Carrying a lower bound's operators from one geometry to the next: 6 electrons in 5 orbitals of ketene with its C1–C2 bond stretched to 2.15 Å

Ketene (C₂H₂O, SMILES C=C=O, with its heavy atoms numbered from the left), with its C1–C2 bond stretched from 1.29 to 2.15 Å. It lies in the yz plane. Bond lengths in Å: C2–O 1.16. We keep 6 electrons in 5 localized RHF/cc-pVDZ orbitals, and freeze the other 16. Filled in the mean field: 1 = πx(C2–O), 2 = πy(C2–O), 3 = σ(C1–C2). Empty: 4 = πy*(C2–O), 5 = πx*(C2–O).

Let a_p and b_p remove an up and a down electron from orbital p, and E_pq = a_p†a_q + b_p†b_q. Then H = Σ h_pq E_pq + ½ Σ (pq|rs) (E_pq E_rs − δ_qr E_ps) is defined by these rounded integrals, with h_pq = h_qp and (pq|rs) = (qp|rs) = (rs|pq). Any others are set to zero. That can drop small repulsion integrals, apart from their mean field, which we add to h. With that and the rounding, this H is only a model of the active space. Energies are in millihartree.
h11 = −3148, h22 = −3141, h33 = −2659, h44 = −2632, h55 = −2564, h15 = 131, h24 = 135
(11|11) = 652, (11|22) = 591, (11|33) = 350, (11|44) = 489, (11|55) = 504, (22|22) = 642, (22|33) = 353, (22|44) = 523, (22|55) = 473, (33|33) = 617, (33|44) = 494, (33|55) = 489, (44|44) = 572, (44|55) = 512, (55|55) = 546
(12|12) = 28, (13|13) = 14, (14|14) = 13, (15|15) = 130, (23|23) = 15, (24|24) = 139, (25|25) = 12, (34|34) = 69, (35|35) = 66, (45|45) = 23
(11|15) = −115, (11|24) = −101, (22|15) = −94, (22|24) = −113, (33|15) = 96, (33|24) = 100, (44|15) = 14, (44|24) = 24, (55|15) = 27, (55|24) = 20
(12|14) = −9, (12|25) = −8, (12|45) = 16, (13|35) = 29, (14|25) = 13, (14|45) = 4, (15|24) = 109, (23|34) = 31, (25|45) = 5

E₀ is the lowest energy of this finite-basis H for 6 electrons with total spin 0. ⟨H⟩ is linear in the moments γ_pq = ⟨E_pq⟩ and Γ(pq|rs) = ⟨E_pq E_rs⟩ − δ_qr γ_ps, the spin-free one- and two-electron reduced density matrices (RDMs). As H is real, we can take the state to be real, with γ_pq = γ_qp and Γ(pq|rs) = Γ(rs|pq) = Γ(qp|sr). Minimizing ⟨H⟩ over all values of the moments that meet a chosen set of necessary conditions is a semidefinite program, and gives a lower bound (the variational 2-RDM method, or bootstrap).

Our operators are the excitations E_pq, the triplet excitations M_pq = √6 b_p†a_q, the singlet pairs S_pq = b_q a_p + b_p a_q, the triplet pairs T_pq = √6 a_q a_p, the hole pairs S† and T†, and c_p = √2 a_p and c†. The square roots only clear fractions. Averaging a state over all directions of its spin leaves γ and Γ unchanged, so we always do so, for trial states too. Then γ and Γ determine the averages of our operators' products, through ⟨a_p†a_q⟩ = γ_pq/2, ⟨a_p†b_r†b_s a_q⟩ = [2Γ(pq|rs) + Γ(ps|rq)]/6 and ⟨a_p†a_r†a_s a_q⟩ = [Γ(pq|rs) − Γ(ps|rq)]/6, and the same with a and b exchanged.

The N-representability conditions that we impose are:
- Sum rules, two for the number of electrons and one for the total spin: Σ γ_pp = 6, Σ_r Γ(pq|rr) = 5γ_pq and Σ_r Γ(pr|rq) = −γ_pq.
- The square O†O has ⟨O†O⟩ ≥ 0 for every real combination O of the operators in a chosen basis, so that their moment matrix ⟨A†B⟩ is positive semidefinite. It has a block for each type of operator, and the constant 1 counts as type E. Complete blocks give the P (S, T), Q (S†, T†) and G (E, M) conditions.

For a cubic operator O, the three-body terms cancel in the anticommutator {O†, O} = O†O + OO†, which we take as its square. So ⟨{O†, O}⟩ ≥ 0 is one more condition on the same moments (Erdahl). Cubic operators in the basis get blocks of their own, with entries ⟨{A†, B}⟩. The blocks Ec and Ma hold the products E_pq c_r (spin 1/2) and M_pq a_r (spin 3/2), and if complete they give the T2 condition. Sc and Ta hold S_pq c_r (spin 1/2) and T_pq a_r (spin 3/2), and give T1. Not all are independent, as S_pq c_r + S_qr c_p + S_rp c_q = 0.

This H is small enough to diagonalize, so we do that first. To make a trial state, we take the main kets of the exact lowest state, and optimize and round their amplitudes. This trial state, which we don't normalize, gives an upper bound. In its kets, pq creates the singlet pair a_p†b_q† + a_q†b_p†, and pp creates a_p†b_p†.
ψ = 500|11 22 33⟩ − 58|11 33 44⟩ − 52|22 33 55⟩ − 33|15 24 33⟩ − 32|11 22 44⟩ − 31|11 22 55⟩ + 15|11 24 33⟩ + 14|15 22 33⟩ + 11|15 33 44⟩ + 10|24 33 55⟩ + 9|12 33 45⟩ − 6|22 33 44⟩ + 6|33 44 55⟩ − 5|11 24 55⟩ − 5|11 33 55⟩ + 5|11 44 55⟩ − 5|15 22 44⟩ + 5|22 44 55⟩
Its energy is U ≈ −10992.613, and its correlation energy, counted from its first ket, is 70. The orbitals hold 1.95, 1.95, 1.98, 0.06 and 0.06 electrons. By the gap we mean U minus the lower bound, and by a gain or loss a rise or fall of the lower bound. We also use E₀ to judge our progress and decide when to stop.

We start with every linear and quadratic operator in the basis. The bound is then −10995.79.

At each step we look for single operators or small groups that would rule out the current minimizer, and shortlist them, mainly by cheap estimates that use ψ. We try each candidate by solving again, and keep the one that raises the bound most per operator. Those that we show or work through are picked afterwards: the winner, and a sample that favours large gains and violations. Choices are made before rounding, and ties or very near ties are broken arbitrarily. Gains, losses and computed bounds follow from the rounded gaps, so a very small gain or loss shows as zero. Moments, matrix entries, weights and other diagnostics are each rounded from unrounded values, so they can disagree in the last digits, or show as zero when small. Numbers are computed in floating point unless they are called proved. Proved bounds are rounded outwards, and the windows between them come from the printed numbers, as do percentages. By the minimizer we mean the optimal moments, taken near their analytic centre if they aren't unique.

In tables, O combines the new operators, and perhaps some already in the basis, so that its square has a negative average at the minimizer.

Steps 1 to 3, showing only what we keep:
step | gap | add | O | ⟨{O†, O}⟩ | in ψ | gain
1 | 3.18 | M12a3, M21a3, M31a2, M43a5, M53a4 | M31a2 − 0.6 M12a3 + 0.6 M21a3 − 0.4 M43a5 + 0.3 M53a4 | −0.060 | 0.019 | 0.93
2 | 2.252 | M31a4 | M21a3 + M31a2 − 0.8 M43a5 − 0.3 M12a3 − 0.2 M31a4 | −0.0061 | 0.013 | 0.180
3 | 2.072 | M41a3 | M21a3 + 0.9 M31a2 − 0.77 M43a5 − 0.28 M12a3 − 0.25 M31a4 + 0.03 M41a3 | −0.0010 | 0.0086 | 0.085

The dual solution is a certificate: it writes ⟨H⟩ as the bound plus nonnegative terms, such as weighted squares. A term's slack is its value in ψ, so the slacks add up to the gap and show where the bound, or ψ, falls short. In a tight certificate, an operator's square can therefore have a large weight only if the operator nearly annihilates ψ. A certificate's split into squares isn't unique, so squares that we quote in different places can come from different splits.

Step 4. The gap is 1.987. We try 31 candidates, and show 5.
Slack in each block or other part of the certificate, leaving out any that rounds to zero: E 1.47, M 0.05, S 0.03, S† 0.22, T† 0.06, Ma 0.16.
The off-diagonal moments that lower the minimizer's energy most, relative to ψ, are Γ(11|15) = 0.049 (0.041 in ψ; coefficient −230 in ⟨H⟩, counting every term with this moment), Γ(24|24) = −0.233 (−0.220 in ψ; coefficient 139 in ⟨H⟩), Γ(15|24) = −0.289 (−0.281 in ψ; coefficient 218 in ⟨H⟩) and Γ(15|22) = 0.091 (0.082 in ψ; coefficient −188 in ⟨H⟩).
Gains from some candidates: M12a5, M41a5 and M54a5 → 0.065; M22a4 and M54a5 → 0.007; S23c1, S34c1 and S34c5 → 0.002; S24c1, S33c1 and S55c1 → 0.002; S33c1 and S55c1 → 0.001.
A larger group can help where its members can't. So when progress is slow, we may also add many of a block's operators at once, and repeatedly drop those that the certificate needs least. Of the groups along the way that are small enough for one step (never over 14) and keep over 15% of the gain that the pruning starts with, we take the one that gains most per operator. Blocks that are hardly violated or lack fewer than four operators are left out. A dash means that the operators added gain too little to be worth pruning, or that pruning left no such group. In block Ec the pruning starts from only 64 of the missing operators.
block | lowest eigenvalue if complete | missing operators | gain from all | group left by pruning | its gain | per operator
Ec | −0.010 | 125 | 1.782 | E15c1, E21c4, E22c5, E24c1, E24c5, E25c2, E33c4, E34c3, E51c5 | 0.112 | 0.012
Ma | −0.012 | 43 | 0.470 | M12a5, M21a4, M44a5, M54a5 | 0.115 | 0.029
Sc | −0.012 | 50 | 0.361 | – | – | –
We keep M12a5, M21a4, M44a5 and M54a5.

Step 5, showing only what we keep:
step | gap | add | O | ⟨{O†, O}⟩ | in ψ | gain
5 | 1.872 | M12a4, M24a5, M52a4 | M12a4 + 0.3 M52a4 + 0.2 M44a5 − 0.005 M24a5 | −0.0031 | 0.0017 | 0.094

At step 5 we also tried adding many operators at once and pruning them, but got no better small group. With 14 operators added, the gap is 1.778. We stop here, after trying two more steps and undoing them, because they gain little per operator. The first one's best candidate, M41a5, would gain only 0.024. Adding many operators at once and pruning them gives no better small group. The gap misses our target of 1.117 by a factor of about 1.59, so we loosen our target for the next geometry by that factor. We try removing each cubic operator in turn, and drop M12a5 and M54a5, which add little. The gap is then 1.797.

The sum-of-squares certificate for the conditions that we chose, rounded to rational numbers and verified in exact arithmetic, proves E₀ ≥ −10994.411. These are some of its main squares:
weight | operator | slack
195 | E15 + 0.87 E24 − 0.58 E11 + 2.17 + … | 1.19
124 | M11 + 0.94 M22 + 0.94 M55 + 0.83 M44 + … | 0.02
39 | M44a5 − 0.51 M21a4 + 0.49 M12a4 + 0.16 M52a4 + … | 0.07
21 | M31a2 − 0.77 M12a3 + 0.7 M21a3 + 0.44 M53a4 + … | 0.11
The sum M11 + M55 is √6 times the spin-lowering operator of πx(C2–O) and πx*(C2–O) together, whose spins largely cancel: its square averages to 0.0073 in ψ, against 0.074 for M11 alone.
Since M12a4 puts an electron into the nearly full πx(C2–O), and its adjoint puts an electron into the nearly full πy(C2–O), both nearly annihilate ψ, and its square averages to only 0.0025 there.
Since M31a2 puts an electron into the nearly full σ(C1–C2), and its adjoint puts an electron into the nearly full πx(C2–O), both nearly annihilate ψ, and its square averages to only 0.076 there.

With the trial state, we have proved −10994.411 ≤ E₀ ≤ −10992.613, a window of 1.798, or 2.6% of ψ's correlation energy. Our earlier diagonalization gave E₀ ≈ −10992.631, so the lower bound is off by 1.780 and the upper by 0.018.

The next geometry: 6 electrons in 5 orbitals of ketene. The orbitals are now 1 = px(O), 2 = πy(C2–O), 3 = σ(C1–C2), 4 = πy*(C2–O), 5 = πx*(C1–C2–O). We number each geometry's orbitals to match the last as well as we can, by their names, integrals and mean-field density, and carry each operator over by those numbers. H now has these integrals:
h11 = −3086, h22 = −3078, h33 = −3086, h44 = −2564, h55 = −2246, h15 = −159, h24 = 160
(11|11) = 704, (11|22) = 599, (11|33) = 317, (11|44) = 488, (11|55) = 414, (22|22) = 625, (22|33) = 350, (22|44) = 528, (22|55) = 407, (33|33) = 769, (33|44) = 495, (33|55) = 514, (44|44) = 574, (44|55) = 470, (55|55) = 501
(12|12) = 29, (13|13) = 3, (14|14) = 12, (15|15) = 81, (23|23) = 10, (24|24) = 143, (25|25) = 9, (34|34) = 40, (35|35) = 29, (45|45) = 18
(11|15) = 132, (11|24) = −130, (22|15) = 84, (22|24) = −107, (33|15) = −71, (33|24) = 106, (44|15) = 10, (44|24) = 18, (55|15) = −30, (55|24) = 41
(12|14) = −13, (12|25) = 6, (12|45) = −13, (13|35) = −7, (14|25) = −9, (15|24) = −86, (23|34) = 19, (25|45) = 5

As before, we first diagonalize H and make a trial state:
ψ = 1000|11 22 33⟩ − 121|11 33 44⟩ − 53|22 33 55⟩ + 52|15 24 33⟩ − 28|15 22 33⟩ + 24|11 24 33⟩ − 19|11 22 44⟩ − 18|15 33 44⟩ − 15|11 22 55⟩ + 13|24 33 55⟩ − 10|22 33 44⟩ − 9|12 33 45⟩ − 6|11 33 55⟩ + 4|33 44 55⟩ + 3|15 22 44⟩ + 2|11 44 55⟩
Its energy is U ≈ −11463.719, and its correlation energy, counted from its first ket, is 42. The orbitals hold 1.98, 1.96, 2.00, 0.04 and 0.02 electrons.

With the same 12 cubic operators, the bound is −11464.460 and the gap is 0.741. This is what removing some of them would lose, for the last H and for this one:
operator | loss before | loss now
M12a3 | 0.632 | 0.026
M31a2 | 0.770 | 0.067
M41a3 | 0.072 | 0.004
M44a5 | 0.189 | 0.000
M52a4 | 0.080 | 0.001
M53a4 | 0.370 | 0.015

Step 1. The gap is 0.741. We try 24 candidates, and show 9.
Slack by part: E 0.50, M 0.02, S 0.01, S† 0.06, T† 0.02, Ma 0.13.
Terms with most slack, taking at most one from each block: the square of E24 − 0.72 E15 − 0.65 E11 + 2.42 + … with weight 234 has 0.45; the square of M43a5 + 0.96 M31a2 + 0.63 M21a3 − 0.43 M12a3 + … with weight 17 has 0.12.
(a) The minimizer has Γ(15|42) = −0.0436 (−0.0415 in ψ; coefficient −172 in ⟨H⟩) and Γ(44|44) = 0.0322 (0.0305 in ψ). For A = M44a5, B = M21a4 and C = M41a2,
⟨{A†, A}⟩ = 3γ44 − 3Γ(44|44) − Γ(44|55) − 2Γ(45|54) = 0.0324
⟨{A†, B}⟩ = Γ(12|45) + 2Γ(15|42) = −0.0596, ⟨{B†, B}⟩ = 3γ22 − 2Γ(11|22) + Γ(11|44) − Γ(12|21) − Γ(14|41) − 2Γ(22|44) − Γ(24|42) = 0.1150
⟨{A†, C}⟩ = Γ(14|25) − Γ(15|24) = −0.298, ⟨{B†, C}⟩ = −3Γ(24|24) = 0.718, ⟨{C†, C}⟩ = 3γ44 + Γ(11|22) − 2Γ(11|44) − Γ(12|21) − Γ(14|41) − 2Γ(22|44) − Γ(24|42) = 5.80
So O = A + 0.8B − 0.05C has ⟨{O†, O}⟩ = −0.0025, against 0.00077 in ψ.
Adding M41a2 gains 0.106.
(b) For A = M31a2, B = M31a4, C = M21a3 and D = M34a5,
⟨{A†, A}⟩ = 3γ33 + Γ(11|22) − 2Γ(11|33) − Γ(12|21) − Γ(13|31) − 2Γ(22|33) − Γ(23|32) = 0.01810
⟨{A†, B}⟩ = Γ(11|24) − Γ(12|41) − Γ(23|34) − 2Γ(24|33) = 0.0176, ⟨{B†, B}⟩ = 3γ33 − 2Γ(11|33) + Γ(11|44) − Γ(13|31) − Γ(14|41) − 2Γ(33|44) − Γ(34|43) = 0.047
⟨{A†, C}⟩ = −3Γ(23|23) = −0.0143, ⟨{B†, C}⟩ = −3Γ(23|43) = −0.001, ⟨{C†, C}⟩ = 3γ22 − 2Γ(11|22) + Γ(11|33) − Γ(12|21) − Γ(13|31) − 2Γ(22|33) − Γ(23|32) = 0.111
⟨{A†, D}⟩ = Γ(14|25) − Γ(15|24) = −0.2977, ⟨{B†, D}⟩ = Γ(13|35) + Γ(14|45) + 2Γ(15|33) − Γ(15|44) = −0.143, ⟨{C†, D}⟩ = 0, ⟨{D†, D}⟩ = 3γ33 − 2Γ(33|44) − 2Γ(33|55) − Γ(34|43) − Γ(35|53) + Γ(44|55) − Γ(45|54) = 5.82
So O = A − 0.2B + 0.1C + 0.05D has ⟨{O†, O}⟩ = −0.0011, against 0.0025 in ψ.
Adding M34a5 gains 0.175.
Gains from other candidates: M22a5 → 0.012; M32a5 → 0.017; M33a5 → 0.001; M42a5 → 0.009; S11c3, S13c5 and S55c3 → 0.017; S11c3, S15c3 and S55c3 → 0.017; S12c4 and S24c1 → 0.003.
We keep M34a5, which takes two electrons from πy*(C2–O) and πx*(C1–C2–O) and puts one into σ(C1–C2). To see why M31a2 and M34a5 go together, note that (M31a2)†|15 24 33⟩ = −(M34a5)†|11 22 33⟩. These kets have amplitudes 52 and 1000 in ψ, so they cancel in the adjoint of M31a2 + 0.052 M34a5. Its square averages to 0.0068 in ψ, against 0.022 for M31a2 alone. The new certificate has M34a5 in the square of M31a2 − 0.32 M12a3 − 0.26 M31a4 + 0.04 M34a5 + …, with weight 69.

Step 2. The gap is 0.566. We try 23 candidates, and show 8.
(a) The minimizer has Γ(14|41) = −0.0414 (−0.0398 in ψ; coefficient 12 in ⟨H⟩). For A = M11a5 and B = M44a5,
⟨{A†, A}⟩ = 3γ11 − 3Γ(11|11) − Γ(11|55) − 2Γ(15|51) = 0.00107
⟨{A†, B}⟩ = −Γ(11|44) − 2Γ(14|41) = 0.0071, ⟨{B†, B}⟩ = 3γ44 − 3Γ(44|44) − Γ(44|55) − 2Γ(45|54) = 0.033
So O = A − 0.2B has ⟨{O†, O}⟩ = −0.00045, against 0.00020 in ψ.
Adding M11a5 gains 0.009.
(b) The minimizer has Γ(14|41) = −0.0414 (−0.0398 in ψ; coefficient 12 in ⟨H⟩) and Γ(12|25) = 0.0485 (0.0470 in ψ; coefficient 12 in ⟨H⟩). For A = M11a5, B = M21a2, C = M44a5 and D = M42a5,
⟨{A†, A}⟩ = 3γ11 − 3Γ(11|11) − Γ(11|55) − 2Γ(15|51) = 0.00107
⟨{A†, B}⟩ = −2Γ(12|25) − Γ(15|22) = 0.0004, ⟨{B†, B}⟩ = 3γ22 − Γ(11|22) − 2Γ(12|21) − 3Γ(22|22) = 0.0337
⟨{A†, C}⟩ = −Γ(11|44) − 2Γ(14|41) = 0.0071, ⟨{B†, C}⟩ = 0, ⟨{C†, C}⟩ = 3γ44 − 3Γ(44|44) − Γ(44|55) − 2Γ(45|54) = 0.0333
⟨{A†, D}⟩ = −Γ(11|24) − 2Γ(12|41) = −0.0009, ⟨{B†, D}⟩ = Γ(12|45) + 2Γ(15|42) = −0.0589, ⟨{C†, D}⟩ = −3Γ(24|44) + Γ(24|55) − Γ(25|54) = 0.0106, ⟨{D†, D}⟩ = 3γ44 − 2Γ(22|44) + Γ(22|55) − Γ(24|42) − Γ(25|52) − 2Γ(44|55) − Γ(45|54) = 0.115
So O = A + 0.3B − 0.3C + 0.2D has ⟨{O†, O}⟩ = −0.0010, against 0.00049 in ψ.
Adding M11a5, M21a2 and M42a5 gains 0.016, and separately they gain 0.009, 0.000 and 0.000.
(c) The minimizer has Γ(44|44) = 0.0318 (0.0305 in ψ) and Γ(22|55) = 0.0304 (0.0280 in ψ). For A = M44a5 and B = M22a5,
⟨{A†, A}⟩ = 3γ44 − 3Γ(44|44) − Γ(44|55) − 2Γ(45|54) = 0.03334
⟨{A†, B}⟩ = −Γ(22|44) − 2Γ(24|42) = −0.04044, ⟨{B†, B}⟩ = 3γ22 − 3Γ(22|22) − Γ(22|55) − 2Γ(25|52) = 0.04862
So O = A + 0.8B has ⟨{O†, O}⟩ = −0.00025, against 0.00029 in ψ.
Adding M22a5 gains 0.003.
Gains from other candidates: M11a5, M41a4 and M42a5 → 0.015; M23a5 → 0.000; M41a2 → 0.018; M52a3 → 0.015; S24c5, S33c1 and S55c1 → 0.002.
We keep M41a2, which takes two electrons from px(O) and πy(C2–O) and puts one into πy*(C2–O). Note that M21a4|11 33 44⟩ = −M41a2|11 22 33⟩. These kets have amplitudes −121 and 1000 in ψ, so they cancel in M21a4 − 0.12 M41a2. Its square averages to 0.024 in ψ, against 0.11 for M21a4 alone. The new certificate has M41a2 in the square of M44a5 + 0.81 M21a4 − 0.46 M12a4 − 0.05 M41a2 + …, with weight 35, and its cross terms with M41a2 supply −3.6 of the coefficient −18 of Γ(14|25) in ⟨H⟩.

Step 3. The gap is 0.548. We try 24 candidates.
Slack by part: E 0.42, M 0.02, S 0.01, S† 0.04, T† 0.02, Ma 0.04.
As a check, we then solve for each operator not yet in block Ma, with these gains: M11a2 → 0.000; M11a3 → 0.000; M11a4 → 0.000; M11a5 → 0.002; M12a5 → 0.000; M13a4 → 0.007; M13a5 → 0.000; M14a5 → 0.000; M21a2 → 0.018; M21a5 → 0.000; M22a3 → 0.000; M22a4 → 0.000; M22a5 → 0.000; M23a4 → 0.000; M23a5 → 0.001; M31a3 → 0.002; M31a5 → 0.000; M32a3 → 0.000; M32a4 → 0.000; M32a5 → 0.000; M33a4 → 0.006; M33a5 → 0.007; M41a4 → 0.020; M41a5 → 0.000; M42a3 → 0.000; M42a4 → 0.000; M42a5 → 0.019; M43a4 → 0.000; M51a2 → 0.000; M51a3 → 0.000; M51a4 → 0.000; M51a5 → 0.002; M52a3 → 0.010; M52a5 → 0.000; M53a5 → 0.000; M54a5 → 0.000.
The best of these is also the best of our candidates. We keep M41a4, which takes two electrons from px(O) and πy*(C2–O) and puts one into πy*(C2–O). The new certificate has M41a4 in the square of M44a5 + 0.84 M21a4 − 0.52 M12a4 − 0.09 M41a4 − 0.05 M41a2 + …, with weight 51, and its cross terms with M41a4 supply 23 of the coefficient 36 of Γ(24|44) in ⟨H⟩.

Step 4. The gap is 0.528. We try 24 candidates, and show 9.
add | O | ⟨{O†, O}⟩ | in ψ | gain
E33c5, E35c3 | E35c3 + 0.5 E33c5 | −0.00024 | 0 | 0.002
M31a3 | M31a3 + 0.41 M44a5 + 0.36 M21a4 − 0.022 M41a2 | −0.000040 | 0.000053 | 0.001
M33a5 | M33a5 + M44a5 + 0.82 M21a4 − 0.05 M41a2 | −0.00036 | 0.00055 | 0.014
M33a4 | M33a4 | −0.00041 | 0 | 0.014
M42a5 | M42a5 + 0.9 M52a4 − 0.8 M44a5 − 0.76 M41a4 − 0.42 M21a4 − 0.07 M24a5 | −0.0016 | 0.0010 | 0.005
M51a5 | M51a5 + 0.4 M12a4 + 0.2 M41a4 | −0.00026 | 0.00028 | 0.004
S15c4, S33c2, S44c2 | S44c2 + 0.1 S15c4 + 0.02 S33c2 | −0.00065 | 0.00036 | 0.005
S24c5, S33c1, S55c1 | S55c1 + 0.1 S24c5 + 0.016 S33c1 | −0.000054 | 0.00023 | 0.000
S25c1, S33c2, S44c2 | S44c2 + 0.1 S25c1 + 0.02 S33c2 | −0.00025 | 0.0011 | 0.000
We keep M33a5, which takes two electrons from σ(C1–C2) and πx*(C1–C2–O) and puts one into σ(C1–C2).

With 4 operators added, the gap is 0.514. We stop here, because the gap meets our loosened target of 0.523, though it misses the original one of 0.328. Complete blocks would leave 0.035. We try removing each cubic operator in turn, and drop M24a5, M41a3, M52a4 and M53a4, which add little. The gap is then 0.538.

The sum-of-squares certificate for the conditions that we chose, rounded to rational numbers and verified in exact arithmetic, proves E₀ ≥ −11464.257. These are some of its main squares:
weight | operator | slack
230 | M11 + 0.99 M55 + 0.99 M22 + 0.97 M44 + … | 0.0003
185 | E24 − 0.95 E15 − 0.65 E11 + 2.36 + … | 0.39
56 | M44a5 + 0.81 M21a4 + 0.53 M33a5 − 0.35 M12a4 + … | 0.02
38 | M31a2 + 0.36 M43a5 + 0.32 M21a3 − 0.26 M31a4 + … | 0.04
The sum M11 + M55 is √6 times the spin-lowering operator of px(O) and πx*(C1–C2–O) together, whose spins largely cancel: its square averages to 0.0019 in ψ, against 0.044 for M11 alone.

With the trial state, we have proved −11464.257 ≤ E₀ ≤ −11463.718, a window of 0.539, or 1.3% of ψ's correlation energy. Our earlier diagonalization gave E₀ ≈ −11463.738, so the lower bound is off by 0.519 and the upper by 0.020.

Here is a summary, with the gap that each H has if we give it the final basis, or complete blocks:
C1–C2 in Å | gap at first | added | dropped | kept | gap then | with the final basis | with complete blocks
2.15 | 3.18 | 14 | 2 | 12 | 1.797 | 2.224 | 0.205
1.29 | 0.741 | 4 | 4 | 12 | 0.538 | 0.538 | 0.035